The order of the levels of a harmonic trap with a Gaussian dimple

In the continuum in three dimensions, H = −½∇² + V(r) (ħ = 1, unit mass), with V(r) = r²/2 − 5e^(−0.5r²). A level's label starts with its number of radial nodes plus one. In what order do the lowest levels come, and how short a proof does each step have?

Bounds are rounded outwards (lower ones down, upper ones up), and each staircase's heights away from the curve that it bounds, sometimes with an extra margin. Gaps between levels come from the printed numbers.

At a fixed energy ε, the reduced radial function obeys w″ = Qw, with Q = ℓ(ℓ + 1)/r² + 2(V − ε). By Sturm's theorem its zeros count the sector's levels below ε, and raising Q can only remove zeros. So a staircase above Q can prove that one level is below ε, and a staircase below Q that the next is above. The table lists consecutive levels from a validated integration, with the running number of states, not counting spin. It then gives the uncertified kinetic energy, the gap to the next level, between the middles of their intervals and relative to the lower one's kinetic energy, a separating ε, and the fewest steps found for the two staircases, with at most 60 each and round radii.

level | E between | states | ⟨T⟩ | gap | ε | steps
1s | −1.710 and −1.709 | 1 | 1.46 | 132% | −0.7 | 5 + 2
1p | 0.220 and 0.221 | 4 | 2.18 | 67% | 1 | 8 + 6
2s | 1.688 and 1.689 | 5 | 2.52 | 10% | 1.87 | 27 + 50
1d | 1.942 and 1.943 | 10 | 2.71 | 43% | 2.5 | 10 + 8
2p | 3.105 and 3.106 | 13 | 2.89 | 13% | 3.3 | 42 + 15
1f | 3.469 and 3.470 | 20 | 3.11 | 25% | 3.9 | 10 + 15
3s | 4.239 and 4.240 | 21 | 3.20 | 5.7% | – | none found
2d | 4.420 and 4.421 | 26 | 3.29 | 13% | 4.71 | 23 + 19
1g | 4.832 and 4.833 | 35 | 3.44 | – | – | –

Three of these pairs of staircases are written out below. On a step of height ±k², let a be k times its length. Then y = w′/w becomes k(y + k tanh a)/(k + y tanh a) for +k², and k(y − k tan a)/(k + y tan a) for −k². w starts at zero, and the last step adds a zero if it's entered with y < −k. A wall is an infinitely high step, which starts w at zero or ends the count. Each row gives the radius where a step ends, its height (proved in interval arithmetic), a, the new y and the zeros so far. The proof itself uses unrounded a and y.

For 1p < 1, Q = 2/r² − 2 + r² − 10e^(−0.5r²), and a staircase above Q must give at least one zero:
r | height | a | y | zeros
0.22 | wall | – | ∞ | 0
0.41 | 29.62 | 1.034 | 7.018 | 0
0.59 | 0.88 | 0.1689 | 3.187 | 0
1.15 | −4.3 | 1.161 | −0.3502 | 0
1.45 | −2.44 | 0.4686 | −1.287 | 0
1.8 | −0.12 | 0.1212 | −2.429 | 0
2.6 | 4.72 | 1.738 | 7.610 | 1
∞ | wall | – | – | 1

For 2s > 1, Q = −2 + r² − 10e^(−0.5r²), and a staircase below Q must give at most one zero:
r | height | a | y | zeros
1.1 | −12.1 | 3.826 | 4.260 | 1
1.35 | −6.3 | 0.6275 | 1.093 | 1
1.6 | −4.2 | 0.5123 | −0.04554 | 1
1.85 | −2.3 | 0.3791 | −0.6576 | 1
2.2 | −0.4 | 0.2214 | −1.044 | 1
∞ | 1.9 | – | k ≈ 1.378 | 1

For 1d < 2.5, Q = 6/r² − 5 + r² − 10e^(−0.5r²), and a staircase above Q must give at least one zero:
r | height | a | y | zeros
0.37 | wall | – | ∞ | 0
0.59 | 29.63 | 1.198 | 6.535 | 0
0.77 | 4.19 | 0.3685 | 3.414 | 0
0.94 | −1.72 | 0.2230 | 1.960 | 0
1.4 | −3.73 | 0.8884 | −0.1854 | 0
1.65 | −2.63 | 0.4054 | −0.9269 | 0
1.9 | −1.37 | 0.2926 | −1.680 | 0
2.25 | 0.46 | 0.2374 | −3.602 | 0
3.2 | 5.77 | 2.282 | 2.666 | 1
∞ | wall | – | – | 1

For 2p > 2.5, Q = 2/r² − 5 + r² − 10e^(−0.5r²), and a staircase below Q must give at most one zero:
r | height | a | y | zeros
0.285 | 10.1 | 0.9057 | 4.420 | 0
0.46 | −4.34 | 0.3646 | 2.003 | 0
1.45 | −8.5 | 2.886 | 3.368 | 1
1.7 | −5.45 | 0.5836 | 0.9351 | 1
1.95 | −3.78 | 0.4861 | −0.07343 | 1
2.2 | −2.17 | 0.3683 | −0.6545 | 1
2.6 | −0.64 | 0.3200 | −1.262 | 1
∞ | 1.71 | – | k ≈ 1.308 | 1

For 1f < 3.9, Q = 12/r² − 7.8 + r² − 10e^(−0.5r²), and a staircase above Q must give at least one zero:
r | height | a | y | zeros
0.55 | wall | – | ∞ | 0
0.81 | 23.58 | 1.263 | 5.701 | 0
1 | 3.95 | 0.3776 | 3.154 | 0
1.2 | −0.86 | 0.1855 | 1.819 | 0
1.8 | −2.83 | 1.009 | −0.3145 | 0
2.05 | −1.96 | 0.3500 | −0.8993 | 0
2.35 | −0.73 | 0.2563 | −1.551 | 0
2.75 | 1.13 | 0.4252 | −2.714 | 0
3.6 | 6.08 | 2.096 | 4.744 | 1
∞ | wall | – | – | 1

For 3s > 3.9, Q = −7.8 + r² − 10e^(−0.5r²), and a staircase below Q must give at most two zeros:
r | height | a | y | zeros
0.35 | −17.9 | 1.481 | 0.3818 | 0
0.86 | −17.1 | 2.109 | 8.647 | 1
1.05 | −14 | 0.7109 | 1.814 | 1
1.2 | −12.5 | 0.5303 | −0.1990 | 1
1.35 | −11.3 | 0.5042 | −2.123 | 1
1.8 | −10 | 1.423 | 6.656 | 2
2 | −6.6 | 0.5138 | 2.114 | 2
2.15 | −5.2 | 0.3421 | 0.9793 | 2
2.3 | −4.2 | 0.3074 | 0.2853 | 2
2.45 | −3.3 | 0.2725 | −0.2129 | 2
2.6 | −2.3 | 0.2275 | −0.5830 | 2
2.8 | −1.4 | 0.2366 | −0.9854 | 2
3 | −0.2 | 0.08944 | −1.278 | 2
3.3 | 1 | 0.3000 | −1.572 | 2
∞ | 3 | – | k ≈ 1.732 | 2